What an optimal T2′ certificate looks like

Example 1: the cation C₂H₆FO⁺ (SMILES C[OH+]CF), in the valence orbitals of 6-31G

The cation C₂H₆FO⁺ (SMILES C[OH+]CF, with its heavy atoms numbered from the left). Its nuclei are fixed at these points, in Å:
C1 −0.131 −0.409 −1.484
O 0.259 0.627 −0.526
C3 −0.326 0.471 0.784
F 0.177 −0.642 1.329
H5 0.411 −0.222 −2.41
H6 0.093 −1.407 −1.106
H7 −1.2 −0.308 −1.668
H8 1.24 0.614 −0.44
H9 −1.414 0.368 0.679
H10 −0.047 1.338 1.397
We keep 26 electrons in 22 localized RHF/6-31G valence orbitals, freeze 8 core electrons and leave out everything beyond the span of the intrinsic atomic orbitals (built on a minimal ANO-RCC basis). Filled in Hartree–Fock: 1 = σ(C1–O), 2 = σ(C1–H5), 3 = σ(C1–H6), 4 = σ(C1–H7), 5 = sp(O), 6 = σ(O–C3), 7 = σ(O–H8), 8 = σ(C3–F), 9 = σ(C3–H9), 10 = σ(C3–H10), 11 = s(F), 12 = p(F), 13 = p′(F). Empty: 14 = σ*(C1–O), 15 = σ*(C1–H5), 16 = σ*(C1–H6), 17 = σ*(C1–H7), 18 = σ*(O–C3), 19 = σ*(O–H8), 20 = σ*(C3–F), 21 = σ*(C3–H9), 22 = σ*(C3–H10).

H is the Hamiltonian in these orbitals, defined by its integrals rounded to doubles, and E₀ is its lowest singlet energy, in this finite basis and not the continuum. Energies are in millihartree, measured from the Hartree–Fock energy, rounded to −253.12016 hartree. Hartree–Fock means the solution that our iterations reach, which need not be the lowest. Bounds are proved, rounding errors included, and other numbers are only computed. The bounds are rounded outwards, and the windows between them come from the printed numbers. A solve can stop short of its optimum, usually by under 0.1 millihartree, so two solves of the same program can differ slightly.

A lower bound L comes from a semidefinite program that writes H − L as a sum of squares, plus terms that vanish at this electron number and spin. The P, Q and G conditions supply the squares O†O in which O is a sum of terms a_p a_q (P), of terms a†_p a†_q (Q), or of terms a†_p a_q and a constant (G). The T2′ condition supplies (C + u)†(C + u) + (C + v)(C + v)†, whose three-body parts cancel. Here C is a sum of cubic terms a†_p a_q a_r, and u and v are sums of single annihilators. We use the doublet part of T2′, in which C has spin ½ and is a sum of terms E_pq a_r, where E_pq = a†_p↑ a_q↑ + a†_p↓ a_q↓. The dual program minimizes the energy over one- and two-electron density matrices that give the vanishing terms a zero mean and no allowed square a negative one. No real state need have these relaxed density matrices. A square's mean is a quadratic form in its coefficients, so each condition says that this form's matrix has no negative eigenvalue. To write it, we normal-order the terms with respect to Hartree–Fock, and count distinct products of spin-orbital operators as orthonormal.

An upper bound comes from a trial state, for which we try two or more choices of orbitals and starting point, suggested by a rough solve with T2′, and keep the most promising. Apart from the bound, we compute the state's second-order perturbation correction, from a random sample of its terms if there are too many to sum. After the rough solve, each solve starts near the trial state's density matrices or from an earlier solution, so a relaxed value that hardly affects the lower bound can stay too close to the trial state's.

A selected-CI trial state of about 2 million determinants in localized orbitals gives E₀ ≤ −212.7, and second-order perturbation theory would lower its energy by 0.19. P, Q and G give E₀ ≥ −277.7, so the window between the bounds is 65.0 wide. Adding T2′ gives E₀ ≥ −214.3, a window of 1.6.

Where the energy is. The pair energy of two occupied orbitals is the mean of the terms of H that move an electron from each into the empty orbitals.
pair (a selection) | in the trial state | relaxed, with P, Q and G | relaxed, with T2′ too
1,1: σ(C1–O), σ(C1–O) | −13.2 | −15.9 | −13.3
1,6: σ(C1–O), σ(O–C3) | −7.0 | −9.0 | −7.0
1,7: σ(C1–O), σ(O–H8) | −6.4 | −7.8 | −6.5
2,2: σ(C1–H5), σ(C1–H5) | −15.3 | −19.1 | −15.4
3,3: σ(C1–H6), σ(C1–H6) | −15.2 | −19.0 | −15.3
4,4: σ(C1–H7), σ(C1–H7) | −15.3 | −19.0 | −15.4
6,6: σ(O–C3), σ(O–C3) | −13.6 | −16.8 | −13.7
6,7: σ(O–C3), σ(O–H8) | −6.5 | −8.0 | −6.6
7,7: σ(O–H8), σ(O–H8) | −15.1 | −17.4 | −15.2
8,8: σ(C3–F), σ(C3–F) | −16.3 | −18.4 | −16.4
10,10: σ(C3–H10), σ(C3–H10) | −15.8 | −19.8 | −15.9

Where the slack is. The certificate isn't unique, since a conserved quantity such as N̂ times an annihilator can be moved between C and u and v. We move all of those out of C, which makes its coefficients traceless. A block's weight is the sum of its squared coefficients, its rank counts its orthogonal squares that weigh over 1 millihartree, and its slack is the mean of its squares in the trial state. The slacks add up to the window, apart from rounding. A spin multiplet of squares counts once in the rank, and in full in the weight. With T2′, the ranks can depend on how many squares our solver starts with, and need not be what the optimum requires. With P, Q and G alone:
block | rank | weight | slack
singlet P | 25 | 1200 | 2.21
triplet P | 5 | 1700 | 2.04
singlet Q | 78 | 9100 | 7.16
triplet Q | 41 | 12000 | 6.77
singlet G | 116 | 22000 | 36.26
triplet G | 67 | 8300 | 10.50
With T2′:
block | rank | weight | slack
singlet P | 10 | 940 | 0.05
triplet P | 0 | under 1 | 0.00
singlet Q | 22 | 5100 | 0.04
triplet Q | 10 | 3600 | 0.01
singlet G | 11 | 1600 | 0.25
triplet G | 10 | 240 | 0.01
T2′ | 25 | 25000 | 1.23

Dressed annihilators. The Hartree–Fock state is annihilated by a_s if s is empty and by a†_s if s is filled. So call a_s the leading term of s, in u if s is empty and in v if it is filled. Let Z be the Gram matrix of the T2′ squares' coefficients, shared equally between the two spins, and let W be its block on the leading terms. Column s of Z W⁻¹ defines a square τ_s with the coefficient 1 on the leading term of s and 0 on the other leading terms. With no repulsion, W could be f − μ on the empty orbitals and μ − f on the filled ones, for the Fock matrix f and a Fermi level μ. The table compares them. It then gives, in thousandths, the trial state's mean of the leading term's square alone (n_s or 1 − n_s, for one spin), its mean of τ_s, and the mean of τ_s at the relaxed density matrices of P, Q and G, where a negative value is a violation. We start the solver with each W_ss near |f_ss − μ|. We stop it once the bound has settled, so a W_ss that hardly affects the bound can still be well off its optimal value.
orbital | f_ss | W_ss | leading term alone | τ_s | τ_s, relaxed
1 σ(C1–O) | −1250 | 638 | 12.0 | 0.10 | −5.7
2 σ(C1–H5) | −926 | 386 | 11.3 | 0.07 | −4.7
3 σ(C1–H6) | −933 | 380 | 11.1 | 0.07 | −4.3
4 σ(C1–H7) | −927 | 381 | 11.3 | 0.07 | −4.4
5 sp(O) | −964 | 345 | 2.5 | 0.08 | −1.7
6 σ(O–C3) | −1263 | 644 | 11.9 | 0.10 | −6.1
7 σ(O–H8) | −1296 | 706 | 11.0 | 0.05 | −3.1
8 σ(C3–F) | −1383 | 754 | 11.4 | 0.05 | −2.2
9 σ(C3–H9) | −976 | 416 | 11.7 | 0.08 | −5.1
10 σ(C3–H10) | −972 | 417 | 11.7 | 0.08 | −5.1
11 s(F) | −1446 | 830 | 1.7 | 0.02 | −0.3
12 p(F) | −883 | 277 | 2.9 | 0.05 | 0.2
13 p′(F) | −876 | 269 | 1.1 | 0.04 | 0.2
14 σ*(C1–O) | 173 | 273 | 13.7 | 0.15 | −6.8
15 σ*(C1–H5) | 386 | 526 | 10.8 | 0.04 | −3.3
16 σ*(C1–H6) | 383 | 523 | 11.1 | 0.05 | −3.9
17 σ*(C1–H7) | 383 | 520 | 10.9 | 0.04 | −3.4
18 σ*(O–C3) | 186 | 280 | 15.2 | 0.17 | −8.7
19 σ*(O–H8) | 209 | 331 | 11.7 | 0.07 | −1.9
20 σ*(C3–F) | 249 | 355 | 14.9 | 0.11 | −6.8
21 σ*(C3–H9) | 350 | 488 | 11.5 | 0.06 | −4.1
22 σ*(C3–H10) | 353 | 496 | 11.5 | 0.06 | −4.0

Off the diagonal:
orbitals (a selection) | f_st | W_st
8,11 (occupied) | −424 | 373
1,7 (occupied) | −215 | 196
6,7 (occupied) | −206 | 185
1,6 (occupied) | −197 | 174
14,18 (empty) | 52 | 42
14,19 (empty) | 46 | 37
18,19 (empty) | −44 | −34
15,19 (empty) | −31 | −28

Double excitations. If the state has the amplitude t on the excitation i↑ j↓ → a↑ b↓, then to first order τ_a needs the term −t E_bj a_i and τ_i the term t E_jb a_a, in order to vanish on it. First-order perturbation theory with the diagonal of f gives t = −(ai|bj)/Δ, where Δ = f_aa + f_bb − f_ii − f_jj. The trial state's counterpart is ⟨a†_a↑ a†_b↓ a_j↓ a_i↑⟩.
i,j → a,b (a selection) | (ai|bj) | Δ | first-order t | trial state | coefficient in τ_a | in τ_i
1,1 → 14,14: σ(C1–O), σ(C1–O) → σ*(C1–O), σ*(C1–O) | 160 | 2846 | −0.056 | −0.077 | 0.070 | −0.076
1,2 → 14,15: σ(C1–O), σ(C1–H5) → σ*(C1–O), σ*(C1–H5) | 34 | 2735 | −0.012 | −0.016 | 0.015 | −0.016
1,3 → 14,16: σ(C1–O), σ(C1–H6) → σ*(C1–O), σ*(C1–H6) | 33 | 2739 | −0.012 | −0.015 | 0.015 | −0.015
1,4 → 14,17: σ(C1–O), σ(C1–H7) → σ*(C1–O), σ*(C1–H7) | 33 | 2733 | −0.012 | −0.016 | 0.015 | −0.016
1,6 → 14,18: σ(C1–O), σ(O–C3) → σ*(C1–O), σ*(O–C3) | −66 | 2872 | 0.023 | 0.027 | −0.026 | 0.029
1,7 → 14,19: σ(C1–O), σ(O–H8) → σ*(C1–O), σ*(O–H8) | −68 | 2928 | 0.023 | 0.026 | −0.025 | 0.027
2,2 → 14,14: σ(C1–H5), σ(C1–H5) → σ*(C1–O), σ*(C1–O) | 31 | 2198 | −0.014 | −0.015 | 0.012 | −0.017
2,3 → 15,16: σ(C1–H5), σ(C1–H6) → σ*(C1–H5), σ*(C1–H6) | 41 | 2628 | −0.016 | −0.019 | 0.016 | −0.015
2,4 → 15,17: σ(C1–H5), σ(C1–H7) → σ*(C1–H5), σ*(C1–H7) | 42 | 2622 | −0.016 | −0.019 | 0.016 | −0.015
3,3 → 14,14: σ(C1–H6), σ(C1–H6) → σ*(C1–O), σ*(C1–O) | 31 | 2212 | −0.014 | −0.015 | 0.013 | −0.018
3,3 → 16,16: σ(C1–H6), σ(C1–H6) → σ*(C1–H6), σ*(C1–H6) | 158 | 2632 | −0.060 | −0.090 | 0.075 | −0.079
4,4 → 14,14: σ(C1–H7), σ(C1–H7) → σ*(C1–O), σ*(C1–O) | 31 | 2200 | −0.014 | −0.015 | 0.012 | −0.017
6,6 → 18,18: σ(O–C3), σ(O–C3) → σ*(O–C3), σ*(O–C3) | 165 | 2898 | −0.057 | −0.076 | 0.067 | −0.080
6,7 → 18,19: σ(O–C3), σ(O–H8) → σ*(O–C3), σ*(O–H8) | 68 | 2954 | −0.023 | −0.025 | 0.023 | −0.028
6,10 → 18,22: σ(O–C3), σ(C3–H10) → σ*(O–C3), σ*(C3–H10) | −36 | 2774 | 0.013 | 0.016 | −0.015 | 0.017
7,7 → 19,19: σ(O–H8), σ(O–H8) → σ*(O–H8), σ*(O–H8) | 177 | 3010 | −0.059 | −0.083 | 0.074 | −0.077
8,8 → 20,20: σ(C3–F), σ(C3–F) → σ*(C3–F), σ*(C3–F) | 189 | 3264 | −0.058 | −0.084 | 0.057 | −0.094
8,11 → 20,20: σ(C3–F), s(F) → σ*(C3–F), σ*(C3–F) | −14 | 3327 | 0.004 | 0.023 | −0.019 | 0.017
9,9 → 18,18: σ(C3–H9), σ(C3–H9) → σ*(O–C3), σ*(O–C3) | 31 | 2324 | −0.013 | −0.015 | 0.015 | −0.017
9,10 → 21,22: σ(C3–H9), σ(C3–H10) → σ*(C3–H9), σ*(C3–H10) | 44 | 2651 | −0.017 | −0.019 | 0.016 | −0.017
10,10 → 18,18: σ(C3–H10), σ(C3–H10) → σ*(O–C3), σ*(O–C3) | 32 | 2316 | −0.014 | −0.015 | 0.015 | −0.017
10,10 → 22,22: σ(C3–H10), σ(C3–H10) → σ*(C3–H10), σ*(C3–H10) | 160 | 2650 | −0.060 | −0.090 | 0.075 | −0.078
11,11 → 20,20: s(F), s(F) → σ*(C3–F), σ*(C3–F) | 45 | 3390 | −0.013 | −0.018 | 0.015 | −0.016
12,8 → 18,20: p(F), σ(C3–F) → σ*(O–C3), σ*(C3–F) | −51 | 2701 | 0.019 | 0.025 | −0.028 | 0.026

Other terms. These are the largest coefficients of E_pq a_r in some of the τ_s. Before each we give the integral (sr|pq), to which its product with a†_s contributes.

τ_1, led by σ(C1–O):
p,q,r | (sr|pq) | coefficient
4,4,14: σ(C1–H7), σ(C1–H7), σ*(C1–O) | 83 | −0.17
3,3,14: σ(C1–H6), σ(C1–H6), σ*(C1–O) | 84 | −0.17
2,2,14: σ(C1–H5), σ(C1–H5), σ*(C1–O) | 83 | −0.17
17,17,14: σ*(C1–H7), σ*(C1–H7), σ*(C1–O) | 79 | −0.17
16,16,14: σ*(C1–H6), σ*(C1–H6), σ*(C1–O) | 79 | −0.17
15,15,14: σ*(C1–H5), σ*(C1–H5), σ*(C1–O) | 80 | −0.17
5,5,14: sp(O), sp(O), σ*(C1–O) | −174 | 0.14
6,6,14: σ(O–C3), σ(O–C3), σ*(C1–O) | −149 | 0.13

τ_6, led by σ(O–C3):
p,q,r | (sr|pq) | coefficient
5,5,18: sp(O), sp(O), σ*(O–C3) | 173 | −0.14
1,1,18: σ(C1–O), σ(C1–O), σ*(O–C3) | 150 | −0.14
7,7,18: σ(O–H8), σ(O–H8), σ*(O–C3) | 150 | −0.13
20,20,18: σ*(C3–F), σ*(C3–F), σ*(O–C3) | −88 | 0.13
9,9,18: σ(C3–H9), σ(C3–H9), σ*(O–C3) | −87 | 0.12
10,10,18: σ(C3–H10), σ(C3–H10), σ*(O–C3) | −87 | 0.12
21,21,18: σ*(C3–H9), σ*(C3–H9), σ*(O–C3) | −82 | 0.12
22,22,18: σ*(C3–H10), σ*(C3–H10), σ*(O–C3) | −82 | 0.12

τ_10, led by σ(C3–H10):
p,q,r | (sr|pq) | coefficient
22,22,10: σ*(C3–H10), σ*(C3–H10), σ(C3–H10) | 646 | −0.16
10,10,10: σ(C3–H10), σ(C3–H10), σ(C3–H10) | 715 | −0.12
10,22,22: σ(C3–H10), σ*(C3–H10), σ*(C3–H10) | 160 | −0.08
22,22,22: σ*(C3–H10), σ*(C3–H10), σ*(C3–H10) | −20 | 0.07
22,10,22: σ*(C3–H10), σ(C3–H10), σ*(C3–H10) | 160 | −0.06
10,22,10: σ(C3–H10), σ*(C3–H10), σ(C3–H10) | 16 | 0.05
9,9,18: σ(C3–H9), σ(C3–H9), σ*(O–C3) | 18 | −0.05
2,2,14: σ(C1–H5), σ(C1–H5), σ*(C1–O) | 13 | −0.05

τ_21, led by σ*(C3–H9):
p,q,r | (sr|pq) | coefficient
9,9,21: σ(C3–H9), σ(C3–H9), σ*(C3–H9) | 646 | 0.11
21,9,9: σ*(C3–H9), σ(C3–H9), σ(C3–H9) | 160 | 0.08
21,9,21: σ*(C3–H9), σ(C3–H9), σ*(C3–H9) | −21 | −0.07
21,21,9: σ*(C3–H9), σ*(C3–H9), σ(C3–H9) | −21 | −0.06
20,20,9: σ*(C3–F), σ*(C3–F), σ(C3–H9) | 108 | 0.05
18,18,9: σ*(O–C3), σ*(O–C3), σ(C3–H9) | 115 | 0.05
9,21,9: σ(C3–H9), σ*(C3–H9), σ(C3–H9) | 160 | 0.05
8,20,13: σ(C3–F), σ*(C3–F), p′(F) | −25 | −0.05

How the squares rebuild H. The term a†_s↑ a†_p↓ a_q↓ a_r↑ has the coefficient (sr|pq) in H. The T2′ squares supply it through products of a cubic term with a single operator from u or v, which can carry any of the four indices, and through products of two cubic terms. Up to rounding, the parts in each row add up to the integral.
integral (a selection) | value | single s | single r | single p | single q | two cubic terms | P | Q and G
(7,19|7,19) | 177 | 49 | 25 | 49 | 25 | −8 | 7 | 28
(8,11|8,20) | −33 | −41 | −2 | −6 | −19 | 23 | 0 | 13
(8,13|20,13) | −32 | 0 | −1 | −11 | 1 | 1 | 0 | −21
(8,20|8,20) | 189 | 61 | 20 | 61 | 20 | 11 | 2 | 15
(11,12|11,12) | 142 | 21 | 1 | 21 | 1 | 3 | 0 | 94
(11,13|11,13) | 146 | 16 | 6 | 16 | 6 | 3 | 0 | 99
(14,16|14,16) | 26 | 1 | −13 | 1 | −13 | −4 | 54 | 1
(18,20|18,20) | 35 | 4 | 3 | 4 | 3 | 0 | 20 | 1

Example 2: hydrogen peroxide with its H3–O1–O2–H4 dihedral at 180°, in cc-pVDZ

The definitions and methods carry over from above, with every symbol now referring to this example.

Hydrogen peroxide (H₂O₂, SMILES OO, with its heavy atoms numbered from the left), with its H3–O1–O2–H4 dihedral at 180°. Its nuclei are fixed at these points, in Å:
O1 −0.138 −0.697 0
O2 0.138 0.697 0
H3 0.749 −1.079 0
H4 −0.749 1.079 0
We keep 14 electrons in 36 delocalized RHF/cc-pVDZ orbitals, and freeze 4 core electrons. They are named by their main parts. Filled in Hartree–Fock: 1 = sp(O1) + σ(O1–O2) + σ(O1–H3) + sp(O2) + σ(O2–H4), 2 = sp(O1) + σ(O1–H3) − sp(O2) − σ(O2–H4), 3 = sp(O1) − σ(O1–H3) − sp(O2) + σ(O2–H4), 4 = σ(O1–O2) − σ(O1–H3) − σ(O2–H4), 5 = pz(O1) + pz(O2), 6 = sp(O1) − σ(O1–O2) − σ(O1–H3) + sp(O2) − σ(O2–H4), 7 = pz(O1) − pz(O2). Empty: 8 = σ*(O1–O2), 9 = σ*(O1–H3) + σ*(O2–H4), 10 = σ*(O1–H3) − σ*(O2–H4). Outer (empty, and beyond the valence shells): 11–19 = s, px, py, pz, dxy, dyz, dz², dxz, dx²−y² on O1; 20–28 = s, px, py, pz, dxy, dyz, dz², dxz, dx²−y² on O2; 29–32 = s, px, py, pz on H3; 33–36 = s, px, py, pz on H4.

Energies are in millihartree, measured from the Hartree–Fock energy, rounded to −150.78413 hartree.

A selected-CI trial state of about 1 million determinants in localized orbitals gives E₀ ≤ −402.5, and second-order perturbation theory would lower its energy by 5.4. P, Q and G give E₀ ≥ −509.3, so the window between the bounds is 106.8 wide. Adding T2′ gives E₀ ≥ −410.3, a window of 7.8.

Where the energy is.
pair (a selection) | in the trial state | relaxed, with P, Q and G | relaxed, with T2′ too
2,4 | −16.5 | −22.4 | −17.1
2,6 | −13.8 | −18.8 | −14.4
3,4 | −20.0 | −24.2 | −20.7
3,6 | −19.6 | −24.5 | −20.2
4,4 | −21.1 | −26.4 | −21.6
4,6 | −30.4 | −35.6 | −31.5
4,7 | −21.3 | −25.6 | −22.1
5,7 | −18.0 | −22.1 | −18.4
6,6 | −17.3 | −21.6 | −17.9
6,7 | −20.3 | −23.4 | −21.2

Where the slack is. With P, Q and G alone:
block | rank | weight | slack
singlet P | 429 | 58000 | 18.60
triplet P | 348 | 120000 | 16.13
singlet Q | 18 | 2000 | 4.76
triplet Q | 2 | 320 | 1.53
singlet G | 202 | 79000 | 46.59
triplet G | 132 | 41000 | 19.08
With T2′:
block | rank | weight | slack
singlet P | 163 | 16000 | 0.08
triplet P | 124 | 17000 | 0.02
singlet Q | 1 | 58 | 0.01
triplet Q | 0 | under 1 | 0.00
singlet G | 21 | 5000 | 0.95
triplet G | 9 | 64 | 0.00
T2′ | 44 | 120000 | 6.68

Dressed annihilators.
orbital (a selection) | f_ss | W_ss | leading term alone | τ_s | τ_s, relaxed
1 | −1477 | 1107 | 9.1 | 0.19 | −6.7
2 | −1201 | 867 | 11.1 | 0.24 | −7.8
3 | −719 | 432 | 15.2 | 0.34 | −6.2
4 | −676 | 433 | 28.3 | 0.50 | −11.8
5 | −624 | 313 | 11.7 | 0.30 | −3.7
6 | −529 | 269 | 26.0 | 0.56 | −4.5
7 | −442 | 144 | 16.0 | 0.54 | 19.0
8 | 342 | 62 | 33.0 | 1.22 | −1.1
9 | 487 | 252 | 12.5 | 0.42 | 0.4
10 | 566 | 313 | 13.5 | 0.31 | −0.5
11 | 2056 | 1747 | 2.8 | 0.06 | −0.4
12 | 1349 | 1089 | 3.9 | 0.09 | −0.5
15 | 3274 | 2881 | 1.7 | 0.05 | −1.1
29 | 718 | 535 | 1.0 | 0.18 | 0.1
30 | 2464 | 2120 | 0.4 | 0.02 | −0.1

Off the diagonal:
orbitals (a selection) | f_st | W_st
18,32 (empty) | −479 | −448
24,34 (empty) | 465 | 446
11,17 (empty) | −429 | −398
19,31 (empty) | −411 | −392

Double excitations.
i,j → a,b (a selection) | (ai|bj) | Δ | first-order t | trial state | coefficient in τ_a | in τ_i
1,1 → 8,8 | 95 | 3638 | −0.026 | −0.027 | 0.022 | −0.033
1,4 → 8,8 | 61 | 2837 | −0.022 | −0.026 | 0.027 | −0.023
2,2 → 8,8 | 64 | 3086 | −0.021 | −0.020 | 0.015 | −0.028
3,3 → 10,10 | 54 | 2570 | −0.021 | −0.026 | 0.025 | −0.026
4,3 → 9,10 | 46 | 2448 | −0.019 | −0.023 | 0.022 | −0.020
4,3 → 10,9 | 56 | 2448 | −0.023 | −0.026 | 0.027 | −0.024
4,4 → 8,8 | 109 | 2036 | −0.054 | −0.066 | 0.079 | −0.071
4,4 → 8,10 | −48 | 2260 | 0.021 | 0.024 | −0.032 | 0.025
4,4 → 9,9 | 57 | 2326 | −0.025 | −0.028 | 0.030 | −0.025
4,4 → 10,10 | 83 | 2484 | −0.033 | −0.038 | 0.041 | −0.034
5,5 → 23,23 | 71 | 3726 | −0.019 | −0.022 | 0.023 | −0.016
5,7 → 23,23 | −75 | 3544 | 0.021 | 0.024 | −0.025 | 0.015
6,4 → 8,8 | −72 | 1889 | 0.038 | 0.050 | −0.057 | 0.051
6,6 → 8,8 | 86 | 1742 | −0.049 | −0.069 | 0.076 | −0.080
7,7 → 8,8 | 30 | 1568 | −0.019 | −0.034 | 0.041 | −0.056
7,7 → 14,14 | 84 | 3362 | −0.025 | −0.027 | 0.029 | −0.015

Other terms.

τ_6:
p,q,r | (sr|pq) | coefficient
7,5,8 | −103 | 0.13
18,18,8 | −104 | 0.13
27,27,8 | 104 | −0.13
16,16,8 | −105 | 0.13
25,25,8 | 105 | −0.13
17,17,8 | −102 | 0.12
5,7,8 | −103 | 0.12
26,26,8 | 102 | −0.12

τ_8:
p,q,r | (sr|pq) | coefficient
3,6,6 | −93 | −0.14
5,7,4 | 123 | 0.14
1,2,6 | −104 | −0.14
5,7,6 | −103 | −0.13
18,18,4 | 117 | 0.13
27,27,6 | 104 | 0.13
18,18,6 | −104 | −0.13
27,27,4 | −117 | −0.13

τ_9:
p,q,r | (sr|pq) | coefficient
23,7,33 | 16 | 0.08
23,5,33 | −15 | −0.07
14,7,29 | −16 | −0.07
14,5,29 | −15 | −0.06
34,10,33 | 8 | 0.06
21,6,33 | −14 | −0.06
30,10,29 | 8 | 0.06
30,30,10 | 217 | 0.05

τ_10:
p,q,r | (sr|pq) | coefficient
23,7,33 | −16 | −0.05
14,7,29 | −16 | −0.05
10,9,9 | 208 | 0.05
23,5,33 | 13 | 0.05
14,5,29 | −13 | −0.05
36,36,9 | −199 | −0.04
32,32,9 | 199 | 0.04
5,7,4 | −72 | −0.04

How the squares rebuild H.
integral (a selection) | value | single s | single r | single p | single q | two cubic terms | P | Q and G
(1,2|4,8) | 116 | 23 | 2 | 42 | 5 | 31 | 0 | 13
(1,2|5,7) | 184 | 39 | 17 | 28 | 11 | 72 | 0 | 17
(1,2|9,10) | 157 | 40 | 22 | 9 | 13 | 63 | 0 | 9
(1,8|1,8) | 95 | 37 | 3 | 37 | 3 | 3 | 1 | 11
(4,8|4,8) | 109 | 32 | 5 | 32 | 5 | 20 | 2 | 12
(4,8|5,7) | 123 | 49 | 5 | 11 | 3 | 39 | 0 | 16
(4,8|9,10) | 99 | 47 | 5 | 1 | 7 | 30 | 1 | 7
(5,7|5,7) | 228 | 44 | 15 | 44 | 15 | 85 | 0 | 24
(5,7|9,10) | 138 | 25 | 10 | 8 | 11 | 74 | 0 | 10
(9,10|9,10) | 208 | 17 | 20 | 17 | 20 | 85 | 42 | 8
(20,23|20,23) | 98 | 19 | 9 | 19 | 9 | 25 | 12 | 4

Example 3: hydrogen peroxide with its O1–O2–H4 angle at 180°, in aug-cc-pVDZ

The definitions and methods carry over from above, with every symbol now referring to this example.

Hydrogen peroxide (H₂O₂, SMILES OO, with its heavy atoms numbered from the left), with its O1–O2–H4 angle set to 180°. Its nuclei are fixed at these points, in Å:
O1 −0.441 0.612 0
O2 0.468 −0.48 0
H3 −1.296 0.163 0
H4 1.086 −1.222 0
We keep 14 electrons in 62 localized RHF/aug-cc-pVDZ orbitals, and freeze 4 core electrons. Filled in Hartree–Fock: 1 = sp(O1), 2 = pz(O1), 3 = σ(O1–O2), 4 = σ(O1–H3), 5 = p(O2), 6 = pz(O2), 7 = σ(O2–H4). Empty: 8 = σ*(O1–O2), 9 = σ*(O1–H3), 10 = σ*(O2–H4). Outer (empty, and beyond the valence shells): 11–28 = s, s′, px, py, pz, px′, py′, pz′, dxy, dyz, dz², dxz, dx²−y², dxy′, dyz′, dz²′, dxz′, dx²−y²′ on O1; 29–46 = s, s′, px, py, pz, px′, py′, pz′, dxy, dyz, dz², dxz, dx²−y², dxy′, dyz′, dz²′, dxz′, dx²−y²′ on O2; 47–54 = s, s′, px, py, pz, px′, py′, pz′ on H3; 55–62 = s, s′, px, py, pz, px′, py′, pz′ on H4.

Energies are in millihartree, measured from the Hartree–Fock energy, rounded to −150.69696 hartree.

A selected-CI trial state of about 500,000 determinants in natural orbitals gives E₀ ≤ −419.4, and second-order perturbation theory would lower its energy by 20.5. P, Q and G give E₀ ≥ −553.8, so the window between the bounds is 134.4 wide. Adding T2′ gives E₀ ≥ −442.8, a window of 23.4.

Where the energy is.
pair (a selection) | in the trial state | relaxed, with P, Q and G | relaxed, with T2′ too
1,1: sp(O1), sp(O1) | −19.5 | −31.5 | −21.6
2,4: pz(O1), σ(O1–H3) | −23.9 | −30.6 | −26.2
3,3: σ(O1–O2), σ(O1–O2) | −31.3 | −39.6 | −32.1
3,5: σ(O1–O2), p(O2) | −24.1 | −30.7 | −26.2
4,4: σ(O1–H3), σ(O1–H3) | −25.5 | −37.0 | −27.4
5,6: p(O2), pz(O2) | −32.0 | −35.9 | −34.6

Where the slack is. With P, Q and G alone:
block | rank | weight | slack
singlet P | 1524 | 190000 | 21.73
triplet P | 1367 | 360000 | 17.28
singlet Q | 20 | 1900 | 6.89
triplet Q | 3 | 490 | 2.50
singlet G | 434 | 120000 | 63.67
triplet G | 306 | 69000 | 22.24
With T2′:
block | rank | weight | slack
singlet P | 636 | 55000 | 0.56
triplet P | 512 | 76000 | 0.08
singlet Q | 1 | 58 | 0.03
triplet Q | 0 | under 1 | 0.00
singlet G | 104 | 7300 | 1.95
triplet G | 104 | 3500 | 0.01
T2′ | 72 | 180000 | 20.68

Dressed annihilators. Here W is nearly singular, so in forming the τ_s we don't count the leading terms of 8 and 47.
orbital (a selection) | f_ss | W_ss | leading term alone | τ_s | τ_s, relaxed
1 sp(O1) | −921 | 499 | 14.3 | 1.05 | −7.3
2 pz(O1) | −576 | 180 | 16.6 | 1.46 | 16.3
3 σ(O1–O2) | −849 | 508 | 32.4 | 1.34 | −20.7
4 σ(O1–H3) | −1048 | 650 | 15.3 | 0.80 | −8.0
5 p(O2) | −493 | 127 | 18.2 | 1.78 | 4.0
6 pz(O2) | −490 | 125 | 18.6 | 1.81 | 23.6
7 σ(O2–H4) | −1264 | 817 | 10.0 | 0.68 | −8.9
8 σ*(O1–O2) | 353 | 134 | 33.0 | – | –
9 σ*(O1–H3) | 483 | 334 | 11.7 | 0.70 | −1.4
10 σ*(O2–H4) | 520 | 358 | 9.8 | 0.94 | −3.5
11 outer s(O1) | 1914 | 1724 | 2.0 | 0.17 | −0.3
13 outer px(O1) | 1126 | 985 | 1.3 | 0.18 | −0.2
19 outer dxy(O1) | 2551 | 2285 | 1.5 | 0.14 | −0.9
47 outer s(H3) | 507 | 417 | 0.5 | – | –
49 outer px(H3) | 1785 | 1598 | 0.5 | 0.09 | −0.1

Off the diagonal:
orbitals (a selection) | f_st | W_st
1,4 (occupied) | −295 | 255
1,3 (occupied) | −192 | 157
3,4 (occupied) | −151 | 126
3,7 (occupied) | −143 | 105
21,26 (empty) | −1173 | −1077
40,45 (empty) | −1164 | −1064
22,27 (empty) | −1155 | −1061
38,43 (empty) | −1122 | −1023

Double excitations.
i,j → a,b (a selection) | (ai|bj) | Δ | first-order t | trial state | coefficient in τ_a | in τ_i
1,1 → 8,8: sp(O1), sp(O1) → σ*(O1–O2), σ*(O1–O2) | 70 | 2548 | −0.027 | −0.035 | – | −0.054
1,3 → 8,8: sp(O1), σ(O1–O2) → σ*(O1–O2), σ*(O1–O2) | −6 | 2476 | 0.002 | 0.020 | – | 0.019
2,2 → 8,8: pz(O1), pz(O1) → σ*(O1–O2), σ*(O1–O2) | 32 | 1858 | −0.017 | −0.031 | – | −0.058
2,2 → 20,20: pz(O1), pz(O1) → outer dyz(O1), outer dyz(O1) | 99 | 5346 | −0.019 | −0.019 | 0.020 | −0.018
2,2 → 21,21: pz(O1), pz(O1) → outer dz²(O1), outer dz²(O1) | 123 | 5698 | −0.022 | −0.022 | 0.026 | −0.021
2,2 → 22,22: pz(O1), pz(O1) → outer dxz(O1), outer dxz(O1) | 98 | 5370 | −0.018 | −0.019 | 0.020 | −0.017
3,3 → 8,8: σ(O1–O2), σ(O1–O2) → σ*(O1–O2), σ*(O1–O2) | 206 | 2404 | −0.086 | −0.108 | – | −0.114
3,3 → 10,10: σ(O1–O2), σ(O1–O2) → σ*(O2–H4), σ*(O2–H4) | 59 | 2738 | −0.022 | −0.024 | 0.029 | −0.024
3,6 → 8,33: σ(O1–O2), pz(O2) → σ*(O1–O2), outer pz(O2) | 69 | 2485 | −0.028 | −0.024 | – | −0.028
3,7 → 10,10: σ(O1–O2), σ(O2–H4) → σ*(O2–H4), σ*(O2–H4) | −61 | 3153 | 0.019 | 0.024 | −0.034 | 0.022
4,1 → 9,9: σ(O1–H3), sp(O1) → σ*(O1–H3), σ*(O1–H3) | −18 | 2935 | 0.006 | 0.019 | −0.023 | 0.013
4,2 → 9,15: σ(O1–H3), pz(O1) → σ*(O1–H3), outer pz(O1) | −75 | 2837 | 0.026 | 0.023 | −0.027 | 0.021
4,4 → 9,9: σ(O1–H3), σ(O1–H3) → σ*(O1–H3), σ*(O1–H3) | 173 | 3062 | −0.056 | −0.067 | 0.077 | −0.061
5,5 → 8,8: p(O2), p(O2) → σ*(O1–O2), σ*(O1–O2) | 26 | 1692 | −0.015 | −0.026 | – | −0.054
6,6 → 8,8: pz(O2), pz(O2) → σ*(O1–O2), σ*(O1–O2) | 26 | 1686 | −0.015 | −0.029 | – | −0.056
6,6 → 33,33: pz(O2), pz(O2) → outer pz(O2), outer pz(O2) | 94 | 2566 | −0.037 | −0.034 | 0.039 | −0.022
6,6 → 39,39: pz(O2), pz(O2) → outer dz²(O2), outer dz²(O2) | 123 | 5694 | −0.022 | −0.024 | 0.026 | −0.021
6,6 → 40,40: pz(O2), pz(O2) → outer dxz(O2), outer dxz(O2) | 98 | 5288 | −0.019 | −0.019 | 0.021 | −0.017
7,6 → 10,33: σ(O2–H4), pz(O2) → σ*(O2–H4), outer pz(O2) | −64 | 3067 | 0.021 | 0.019 | −0.017 | 0.018
7,7 → 10,10: σ(O2–H4), σ(O2–H4) → σ*(O2–H4), σ*(O2–H4) | 111 | 3568 | −0.031 | −0.035 | 0.037 | −0.035

Other terms.

τ_2, led by pz(O1):
p,q,r | (sr|pq) | coefficient
26,26,2: outer dz²′(O1), outer dz²′(O1), pz(O1) | 548 | −0.19
27,27,2: outer dxz′(O1), outer dxz′(O1), pz(O1) | 538 | −0.15
25,25,2: outer dyz′(O1), outer dyz′(O1), pz(O1) | 536 | −0.15
21,21,2: outer dz²(O1), outer dz²(O1), pz(O1) | 698 | −0.14
2,2,2: pz(O1), pz(O1), pz(O1) | 795 | −0.14
15,15,2: outer pz(O1), outer pz(O1), pz(O1) | 454 | −0.13
18,18,2: outer pz′(O1), outer pz′(O1), pz(O1) | 427 | −0.13
15,26,1: outer pz(O1), outer dz²′(O1), sp(O1) | 51 | −0.12

τ_3, led by σ(O1–O2):
p,q,r | (sr|pq) | coefficient
2,2,8: pz(O1), pz(O1), σ*(O1–O2) | 174 | −0.15
1,1,8: sp(O1), sp(O1), σ*(O1–O2) | 182 | −0.15
10,10,8: σ*(O2–H4), σ*(O2–H4), σ*(O1–O2) | −130 | 0.14
4,4,8: σ(O1–H3), σ(O1–H3), σ*(O1–O2) | 156 | −0.14
20,20,8: outer dyz(O1), outer dyz(O1), σ*(O1–O2) | 137 | −0.14
21,21,8: outer dz²(O1), outer dz²(O1), σ*(O1–O2) | 139 | −0.13
22,22,8: outer dxz(O1), outer dxz(O1), σ*(O1–O2) | 137 | −0.13
7,7,8: σ(O2–H4), σ(O2–H4), σ*(O1–O2) | −180 | 0.13

τ_7, led by σ(O2–H4):
p,q,r | (sr|pq) | coefficient
10,10,7: σ*(O2–H4), σ*(O2–H4), σ(O2–H4) | 633 | −0.06
7,5,5: σ(O2–H4), p(O2), p(O2) | 124 | −0.06
7,6,6: σ(O2–H4), pz(O2), pz(O2) | 125 | −0.06
10,10,3: σ*(O2–H4), σ*(O2–H4), σ(O1–O2) | −98 | 0.05
59,59,10: outer pz(H4), outer pz(H4), σ*(O2–H4) | −42 | 0.05
10,10,8: σ*(O2–H4), σ*(O2–H4), σ*(O1–O2) | 31 | −0.04
7,7,7: σ(O2–H4), σ(O2–H4), σ(O2–H4) | 785 | −0.04
8,37,7: σ*(O1–O2), outer dxy(O2), σ(O2–H4) | −55 | 0.04

How the squares rebuild H.
integral (a selection) | value | single s | single r | single p | single q | two cubic terms | P | Q and G
(1,2|15,26) | 51 | 23 | 5 | 2 | 9 | 9 | 0 | 3
(1,2|21,2) | 97 | 1 | 6 | 60 | 5 | 8 | 0 | 16
(2,15|21,26) | 68 | 6 | 26 | −1 | 19 | 8 | 5 | 5
(3,7|57,60) | 41 | 12 | 8 | 8 | 3 | 5 | 3 | 2
(3,8|3,8) | 206 | 57 | 13 | 57 | 13 | 43 | 2 | 19
(4,9|4,9) | 173 | 36 | 30 | 36 | 30 | 19 | 10 | 11
(5,7|5,7) | 124 | 5 | 47 | 5 | 47 | 6 | 1 | 14
(6,7|6,7) | 125 | 5 | 48 | 5 | 48 | 6 | 1 | 13
(6,7|6,39) | 106 | 4 | 4 | 5 | 63 | 8 | 0 | 23
(6,33|39,44) | 72 | 5 | 27 | −1 | 22 | 10 | 4 | 5
(51,54|51,54) | 94 | −1 | 3 | −1 | 3 | 12 | 76 | 2
(59,62|59,62) | 96 | −2 | 7 | −2 | 7 | 8 | 78 | 2